Interstitial ordering on the honeycomb lattice, with V₁, V₃, W₁ and W₂

The infinite honeycomb lattice consists of the integer points (x, y) with x − y not divisible by 3, with metric R² = x² + xy + y². Each site has an occupation n = 0 or 1, and H = Σ V nᵢnⱼ + Σ W nᵢnⱼnₖ, counting each pair once, with couplings labelled by symmetry class. The particles model guest atoms in one gallery of prismatic sites, ignoring any lower symmetry of the host. W₁ acts on every image of the triangle (1,0), (2,0), (0,1) (3 per site). W₂ acts on every image of the right triangle (−1,0), (1,0), (0,1) (6 per site).

class | R² | example | pairs per site
1 | 1 | (1,0) to (0,1) | 3/2
3 | 4 | (−1,0) to (1,0) | 3/2

Bound the least energy per site E₀ at each filling θ from 0 to 1, for (V₁, V₃, W₁, W₂) = (−6, 4, 2, −1), (6, 1, 1, 1), (−20, 19, −3, 5), (10, −2, −2, 1) and (20, −3, −1, 1).

With spatial averages θ = ⟨n⟩, P = ⟨nᵢnⱼ⟩ and T = ⟨nᵢnⱼnₖ⟩, the energy per site is E = (3/2)V₁P₁ + (3/2)V₃P₃ + 3W₁T₁ + 6W₂T₂. An inequality that holds in every state of a small cluster can be averaged over all the cluster's symmetry images. That makes it a linear constraint on these moments in any configuration, periodic or not. Below, a, b, c, … are the values on a cluster's sites, in order, and brackets give the classes of their pairs. Coexisting domains of two structures attain the chord between their points (θ, E). Kanamori's method proves a chord to be E₀ by writing E minus the chord as a sum of nonnegative terms.

For (−6, 4, 2, −1), E = −9P₁ + 6P₃ + 6T₁ − 6T₂. A search of periodic cells suggests these structures, with moments (θ, P₁, P₃, T₁, T₂):
I: the empty lattice; (0, 0, 0, 0, 0); E = 0
II: particles only where x − y ≡ 1, 2 mod 6 (4-site cell); (1/2, 1/3, 0, 1/6, 0); E = −2
III: the full lattice; (1, 1, 1, 1, 1); E = −3

On the right triangle a (−1,0), b (1,0), c (0,1) [ab in class 3; abc in T₂], L₁ = ⟨ab(1−c)⟩ = P₃ − T₂ ≥ 0.
On the triangle a (1,0), b (2,0), c (0,1) [ab, ac in class 1; abc in T₁], L₂ = ⟨a(1−b)(1−c)⟩ = θ − 2P₁ + T₁ ≥ 0.
On the centred triangle a (1,−1), b (1,0), c (2,0), d (0,1) [ab, bc, bd in class 1; abc, abd, bcd in T₁], L₃ = ⟨abcd + b(1−a)(1−c)(1−d)⟩ = θ − 3P₁ + 3T₁ ≥ 0.
Chord I–II is exact, as E + 4θ = 6L₁ + 3L₂ + L₃ ≥ 0.
On a (1,0), b (2,0), c (0,1), d (0,2) [ac in class 1; bd in 3; abc, acd in T₁; abd, bcd in T₂], L₄ = ⟨a(1−b)(1−c)(1−d) + bd(1−a)(1−c) + (1−a)(1−b)(1−d)⟩ = 1 − 2θ − P₁ + 2P₃ + 2T₁ − 2T₂ ≥ 0.
Chord II–III is exact, as E − (−2θ − 1) = 4L₁ + 4L₂ + L₄ ≥ 0.

So at chemical potential μ the ground state has θ = 1/2 for −4 < μ < −2. A linear program at fixed θ also bounds E₀, starting from the range that the one-site moment leaves each term alone (Fréchet's inequalities). The table gives its bound at the θ of II as larger clusters are admitted, and the gap there, relative to the 5/4 by which II beats a random arrangement with the same θ, which has E = −3/4.

θ | 1/2 | gap
each term alone (Fréchet) | −15/2 | 440%
plus L on ≤ 3 sites | −9/4 | 20%
plus L on ≤ 4 sites | −2 | 0

For (6, 1, 1, 1), E = 9P₁ + (3/2)P₃ + 3T₁ + 6T₂. The candidates are:
I: θ = 0, E = 0
IV: particles only where x − y ≡ 1 mod 3 (2-site cell); (1/2, 0, 0, 0, 0); E = 0
V: vacancies only at (1,0), (0,2), with periods (3,0), (0,3) (6-site √3×√3 cell); (2/3, 1/3, 1/3, 1/6, 1/6); E = 5
VI: vacancies only at (0,1), with periods (3,0), (0,3) (6-site √3×√3 cell); (5/6, 2/3, 2/3, 1/2, 1/2); E = 23/2
III: θ = 1, E = 39/2

Chord I–IV is exact, as E = 9P₁ + (3/2)P₃ + 3T₁ + 6T₂ ≥ 0.
On (−1,0), (1,0) [in class 3], L₅ = ⟨(1−a)(1−b)⟩ = 1 − 2θ + P₃ ≥ 0.
On a (1,0), b (2,0), c (0,1), d (0,2) [ac in 1; bd in 3; abd, bcd in T₂], L₆ = ⟨abcd + (1−a)(1−c)(1−d) + d(1−a)(1−b)(1−c)⟩ = 1 − 2θ + P₁ − P₃ + 2T₂ ≥ 0.
On a (1,0), b (2,0), c (0,1), d (0,2) [ab, ac, cd in 1; bd in 3; abc, acd in T₁; abd, bcd in T₂], ⟨b(1−c)(1−d) + (1−a)(1−c)(1−d) + d(1−a)(1−b) + (1−a)(1−b)(1−c)⟩ = 2 − 4θ + 4P₁ − 2P₃ − 2T₁ + 2T₂, so L₇ = 1 − 2θ + 2P₁ − P₃ − T₁ + T₂ ≥ 0.
Chord IV–V is exact, as E − (30θ − 15) = (7/2)L₄ + 3L₅ + (9/2)L₆ + 4L₇ ≥ 0.
On the regular hexagon a (1,0), b (2,0), c (0,1), d (2,1), e (0,2), f (1,2), add these lines, whose means follow the arrows:
  −(a + b + c + d + e + f) → −6θ
  −(ab + ac + bd + ce + df + ef) → −6P₁
  af + be + cd → 3P₃
  abc + abd + ace + bdf + cef + def → 6T₁
Over 2⁶ states the least sum is −4, so L₈ = 4 − 6θ − 6P₁ + 3P₃ + 6T₁ ≥ 0.
Chord V–VI is exact, as E − (39θ − 21) = 2L₄ + 3L₅ + 10L₇ + (3/2)L₈ ≥ 0.
Chord VI–III is exact, as E − (48θ − 57/2) = 9L₂ + 5L₄ + (15/2)L₅ + 16L₇ ≥ 0.
So θ = 1/2 for 0 < μ < 30, θ = 2/3 for 30 < μ < 39 and θ = 5/6 for 39 < μ < 48.

For (−20, 19, −3, 5), E = −30P₁ + (57/2)P₃ − 9T₁ + 30T₂. The candidates are:
I: θ = 0, E = 0
II: θ = 1/2, E = −23/2
VII: vacancies only at (0,1), (0,2), with periods (2,2), (−2,4) (8-site 2×2 cell); (3/4, 7/12, 1/2, 5/12, 1/3); E = 3
III: θ = 1, E = 39/2

On a (1,0), b (2,0), c (0,1), d (0,2) [ac in class 1; abc, acd in T₁; abd, bcd in T₂], ⟨abd(1−c) + 2ac(1−b)(1−d) + bcd(1−a)⟩ = 2P₁ − 4T₁ + 2T₂, so L₉ = P₁ − 2T₁ + T₂ ≥ 0.
Chord I–II is exact, as E + 23θ = 23L₂ + 16L₉ + (57/2)P₃ + 14T₂ ≥ 0.
On a (1,0), b (2,0), c (−1,1), d (0,1), e (0,2) [ab, ad, cd, de in 1; ac, bd, ce in a further class 2, with R² = 3; abe, bde in T₂; acd, ade, cde in T₁], L₁₀ = ⟨2d(1−b)(1−e) + ace(1−d) + a(1−b)(1−e) + (1−a)(1−c)(1−d)(1−e)⟩ = 1 − θ − 3T₁ + 3T₂ ≥ 0.
Chord II–VII is exact, as E − (58θ − 81/2) = 9L₂ + (45/2)L₅ + 2L₈ + 10L₁₀ ≥ 0.
On (−1,0), (1,0), (0,1) [bc in 1; ab in 3; abc in T₂], L₁₁ = ⟨b(1−a)(1−c)⟩ = θ − P₁ − P₃ + T₂ ≥ 0.
Chord VII–III is exact, as E − (66θ − 93/2) = 9L₂ + (81/2)L₅ + 6L₁₀ + 12L₁₁ ≥ 0.
So θ = 1/2 for −23 < μ < 58 and θ = 3/4 for 58 < μ < 66.

For (10, −2, −2, 1), E = 15P₁ − 3P₃ − 6T₁ + 6T₂. The candidates are:
I: θ = 0, E = 0
VIII: particles only at (0,1), (2,1), with periods (2,2), (−2,4) (8-site 2×2 cell); (1/4, 0, 1/4, 0, 0); E = −3/4
IX: particles only at (0,−1), (5,0), (0,1), (2,1), (1,3), (1,5), with periods (3,3), (−3,6) (18-site 3×3 cell); (1/3, 0, 2/9, 0, 0); E = −2/3
X: particles only at (2,−2), (0,−1), (−2,0), (2,0), (4,0), (0,1), (5,1), (−2,2), (1,2), (3,2), (−1,3), (0,4), with periods (4,4), (−4,8) (32-site 4×4 cell); (3/8, 0, 3/16, 0, 0); E = −9/16
XI: particles only at (1,−6), (1,−3), (4,−3), (2,−2), (0,−1), (4,−1), (−2,0), (2,0), (7,0), (0,1), (3,1), (5,1), (8,1), (−2,2), (1,2), (−1,3), (2,3), (4,3), (0,4), (1,5), with periods (5,5), (−5,10) (50-site 5×5 cell); (2/5, 0, 4/25, 0, 0); E = −12/25
XII: particles only at (0,−4), (1,−3), (−1,−2), (2,−2), (−3,−1), (0,−1), (4,−1), (6,−1), (−5,0), (−2,0), (2,0), (7,0), (−4,1), (0,1), (3,1), (5,1), (−2,2), (1,2), (6,2), (−4,3), (−1,3), (2,3), (4,3), (−3,4), (0,4), (−2,5), (1,5), (−1,6), (0,7), (2,7), with periods (−5,10), (8,5) (70-site cell); (3/7, 0, 13/105, 0, 0); E = −13/35
IV: θ = 1/2, E = 0
III: θ = 1, E = 12

Chord I–VIII is exact, as E + 3θ = 3L₉ + 3L₁₁ + 15P₁ ≥ 0.
On the sites of L₂, ⟨ab(1−c) + ac(1−b)⟩ = 2P₁ − 2T₁, so L₁₂ = P₁ − T₁ ≥ 0.
On a (1,0), b (2,0), c (−1,1), d (0,1), e (0,2) [ad, cd, de in 1; ac, ae, ce in 2; be in 3; abe, bde in T₂; acd, ade, cde in T₁], L₁₃ = ⟨ace(1−d) + 3abde + (1−a)(1−c)(1−d)(1−e) + 3e(1−a)(1−b)(1−d)⟩ = 1 − θ − 3P₃ + 6T₂ ≥ 0.
Chord VIII–IX is exact, as E − (θ − 1) = 6L₁₂ + L₁₃ + 9P₁ ≥ 0.
On a (−1,0), b (1,0), c (2,0), d (−1,1), e (0,1), f (2,1), g (−2,2), k (0,2), l (1,2), add:
  4f − 2e − 3(a + g) − 6d → −10θ
  8de + 3(ad + dg) + 2(cf + fl) → 18P₁
  −(ab + gk) − 2(bl + ck) − 6ef → −12P₃
  2(ag + bd + dk) + ae + eg − 2(bf + ce + el + fk) → 0, in class 2
  2(ac + gl) − 4df → 0, in a further class 5, with R² = 9
  −(ade + deg) − 2(adg + bde + dek) → −8T₁
  2(bef + bel + cek + efk) + abd + abe + dgk + egk → 12T₂
Over 2⁹ states the least sum is −6, so L₁₄ = 3 − 5θ + 9P₁ − 6P₃ − 4T₁ + 6T₂ ≥ 0.
Chord IX–X is exact, as E − ((5/2)θ − 3/2) = 4L₁₂ + (1/2)L₁₄ + (13/2)P₁ + 3T₂ ≥ 0.
On (−1,0), (1,0), (0,1) [bc in class 1; abc in T₂], L₁₅ = ⟨bc(1−a)⟩ = P₁ − T₂ ≥ 0.
On a cluster of 15 sites, optimized weights (not listed), checked on all 2¹⁵ states, give L₁₆ = 24 − 44θ + 66P₁ − 40P₃ − 67T₁ + 89T₂ ≥ 0.
Chord X–XI is exact, as E − ((33/10)θ − 9/5) = (39/80)L₉ + (93/80)L₁₅ + (3/40)L₁₆ + (42/5)P₁ ≥ 0.
Chord XI–XII is not proved: E − ((19/5)θ − 91/45) = (5/9)L₆ + (343/360)L₉ + (541/360)L₁₅ + (11/180)L₁₆ + (358/45)P₁ ≥ 0 falls 1/45 short.
Chord XII–IV is not proved: E − ((26/5)θ − 119/45) = (19/9)L₆ + (203/90)L₉ + (221/90)L₁₅ + (1/45)L₁₆ + (302/45)P₁ ≥ 0 falls 2/45 short, at moments (4/9, 0, 1/9, 0, 0) for which no structure was found.
Chord IV–III is exact, as E − (24θ − 12) = L₄ + 3L₅ + 8L₇ ≥ 0.
So θ = 1/4 for −3 < μ < 1, θ = 1/3 for 1 < μ < 5/2 and θ = 3/8 for 5/2 < μ < 33/10. This leaves out the structures next to an unproved chord.

For (20, −3, −1, 1), E = 30P₁ − (9/2)P₃ − 3T₁ + 6T₂. The candidates are:
I: θ = 0, E = 0
VIII: θ = 1/4, E = −9/8
IX: θ = 1/3, E = −1
X: θ = 3/8, E = −27/32
XI: θ = 2/5, E = −18/25
XII: θ = 3/7, E = −39/70
IV: θ = 1/2, E = 0
V: θ = 2/3, E = 9
VI: θ = 5/6, E = 37/2
III: θ = 1, E = 57/2

Chord I–VIII is exact, as E + (9/2)θ = (3/2)L₉ + (9/2)L₁₁ + 33P₁ ≥ 0.
Chord VIII–IX is exact, as E − ((3/2)θ − 3/2) = (3/2)L₉ + (3/2)L₁₃ + (9/2)L₁₅ + 24P₁ ≥ 0.
Chord IX–X is exact, as E − ((15/4)θ − 9/4) = (3/4)L₁₄ + (93/4)P₁ + (3/2)T₂ ≥ 0.
Chord X–XI is exact, as E − ((99/20)θ − 27/10) = (321/80)L₁₅ + (9/80)L₁₆ + (297/16)P₁ + (363/80)T₁ ≥ 0.
Chord XI–XII is not proved: E − ((57/10)θ − 91/30) = (5/6)L₆ + (153/40)L₁₅ + (11/120)L₁₆ + (463/24)P₁ + (377/120)T₁ ≥ 0 falls 1/30 short.
Chord XII–IV is not proved: E − ((39/5)θ − 119/30) = (19/6)L₆ + (23/60)L₉ + (221/60)L₁₅ + (1/30)L₁₆ + (617/30)P₁ ≥ 0 falls 1/15 short, at moments (4/9, 0, 1/9, 0, 0) for which no structure was found.
Chord IV–V is exact, as E − (54θ − 27) = (15/2)L₄ + (3/2)L₆ + 18L₇ ≥ 0.
Chord V–VI is exact, as E − (57θ − 29) = 7L₄ + 20L₇ + (1/2)L₈ ≥ 0.
Chord VI–III is exact, as E − (60θ − 63/2) = 3L₂ + 8L₄ + (3/2)L₅ + 22L₇ ≥ 0.
So θ = 1/4 for −9/2 < μ < 3/2, θ = 1/3 for 3/2 < μ < 15/4, θ = 3/8 for 15/4 < μ < 99/20, θ = 2/3 for 54 < μ < 57 and θ = 5/6 for 57 < μ < 60. This leaves out the structures next to an unproved chord.

The searches whose results were kept took 5 s.